The Ising ferromagnet in a field on a three-dimensional net with coordination 5, 6 and 7, from its Lee–Yang zeros

The infinite net has sites A, B and C in each cell (r₁,r₂,r₃). The bonds are A–B, A–B(0,1,0), A–C, A–C(0,0,−1), A–C(0,1,−1), B–B(1,0,0), B–C, B–C(0,−1,0), C–C(1,0,0) and their translates, where a bare letter means cell 0. Relative to all spins up, each bond of unlike spins has weight u = e^(−2βJ) = 2/3, and each down spin z = e^(−2βh) = 1/3. Bound p = lim (ln Z)/N per site.

Bounds, including that on the zeros' angle, are rounded outwards (lower ones down, upper ones up). Gaps come from the printed numbers.

By Lee and Yang all zeros lie at z = e^(iθ), so p is the mean of g(x) = ½ ln(4/9 + (1/3)x) over x = 2 − 2cos θ in [0, 4], and g's derivatives alternate in sign. The cluster expansion p = Σ bₖzᵏ gives cₖ = ⟨cos kθ⟩ = −k bₖ, and then ⟨x⟩ = 2 − 2c₁, ⟨x²⟩ = 6 − 8c₁ + 2c₂, and so on.

A cell has one site of coordination 5, one site of coordination 6 and one site of coordination 7, nine bonds, two triangles and five four-rings. Expanding the density of down spins on Weitz's tree of self-avoiding walks gives, per cell of three sites:
3b₁ = u⁵ + u⁶ + u⁷, so c₁ = −608/6561
3b₂ = 2u⁹ + (7/2)u¹⁰ − (7/2)u¹² − 2u¹³ − (3/2)u¹⁴, so c₂ ≈ −0.04689
3b₃ = 3u¹² + 8u¹³ + 7u¹⁴ − (20/3)u¹⁵ − 22u¹⁶ − 19u¹⁷ + (16/3)u¹⁸ + 15u¹⁹ + 7u²⁰ + (10/3)u²¹, so c₃ ≈ −0.03335
3b₄ = u¹⁴ + 7u¹⁵ + 13u¹⁶ + 25u¹⁷ + 24u¹⁸ − 76u¹⁹ − (689/4)u²⁰ − 50u²¹ + 148u²² + 175u²³ + (253/4)u²⁴ − 55u²⁵ − 69u²⁶ − 26u²⁷ − (35/4)u²⁸, so c₄ ≈ −0.02571
3b₅ = 4u¹⁷ + 16u¹⁸ + 46u¹⁹ + 71u²⁰ + 74u²¹ − 99u²² − 614u²³ − 864u²⁴ + (711/5)u²⁵ + 1737u²⁶ + 1633u²⁷ − 353u²⁸ − 1568u²⁹ − (5024/5)u³⁰ − 58u³¹ + 398u³² + 316u³³ + 99u³⁴ + (126/5)u³⁵, so c₅ ≈ −0.02078
The next cₖ are about −0.0177, −0.0154, −0.0137.

For k = 0, 1, …, the moments mₖ = ⟨xᵏ⟩ begin 1, 14338/6561, then about 6.64758, 22.2841, 78.2355, 282.197. The means of (4 − x)xᵏ begin 11906/6561, then about 2.09377, 4.30618, 10.9010, 30.7447. These means, and the rules and series below, use the unrounded cₖ.

A Gauss, Radau or Lobatto rule replaces the spectrum by a few weighted nodes with the same moments up to order K, fixing none, one or both ends of x's range as nodes. The others are the roots of a polynomial that is orthogonal under the weight which vanishes at those ends. The rule integrates a Hermite interpolant of g, whose remainder has one sign, so rules with a node at 0 give lower bounds and the others upper bounds.
K = 1: Lobatto gives 0.4537 g(0) + 0.5463 g(4) ≈ −0.184 + 0.157, so p ≥ −0.027.
   Gauss gives g(2.185), so p ≤ 0.080.
K = 2: Radau gives 0.2816 g(0) + 0.71841 g(3.0419) ≈ −0.1142 + 0.1355, so p ≥ 0.021.
   Radau gives 0.63758 g(1.1538) + 0.3624 g(4) ≈ −0.0598 + 0.1043, so p ≤ 0.045.
K = 3: Lobatto gives 0.1992 g(0) + 0.52386 g(2.057) + 0.27698 g(4) ≈ −0.0808 + 0.0320 + 0.0797, so p ≥ 0.0309.
   Gauss, from the roots of x² − 4.1439x + 2.4083, gives 0.4587 g(0.6991) + 0.5413 g(3.445) ≈ −0.0893 + 0.1260, so p ≤ 0.0367.
K = 4: Radau, from the roots of x² − 5.06547x + 5.21154, gives 0.15146 g(0) + 0.40776 g(1.436) + 0.44078 g(3.6296) ≈ −0.0614 − 0.0163 + 0.1109, so p ≥ 0.0332.
   Radau, from the roots of x² − 3.1383x + 1.2480, gives 0.35364 g(0.46723) + 0.4254 g(2.671) + 0.22095 g(4) ≈ −0.09027 + 0.06142 + 0.06356, so p ≤ 0.0348.

Gaps are relative to the last row's midpoint, p ≈ 0.0340.
K | p ≥ | p ≤ | gap/p
5 | 0.03378 | 0.03421 | 1.3%
6 | 0.03394 | 0.03407 | 0.38%
7 | 0.033989 | 0.034025 | 0.11%
8 | 0.034002 | 0.034013 | 0.032%
These rules and 8 exact moments took 7 s. Up to K = 1 the lower rules don't beat the trivial p ≥ 0. The cluster expansion begins with about 0.03089 + 0.002605 + 0.0004118 + 7.934×10⁻⁵ ≈ 0.03399. Over a range of z, until the bounds grow wide, K = 8 gives:
z | p ≥ | p ≤
1/10 | 0.009513 | 0.009514
1/4 | 0.024835 | 0.024837
1/3 | 0.034002 | 0.034013
1/2 | 0.05399 | 0.05437
3/4 | 0.084 | 0.098

The magnetization is M = ⟨(8/9)/(4/9 + (1/3)x)⟩. That function's derivatives have the opposite signs, so the K = 8 rules swap sides and give 0.92436 ≤ M ≤ 0.92456. The lowest node of the upper rule for p, x = 0.1573, proves that zeros come within 0.400 radians of z = 1.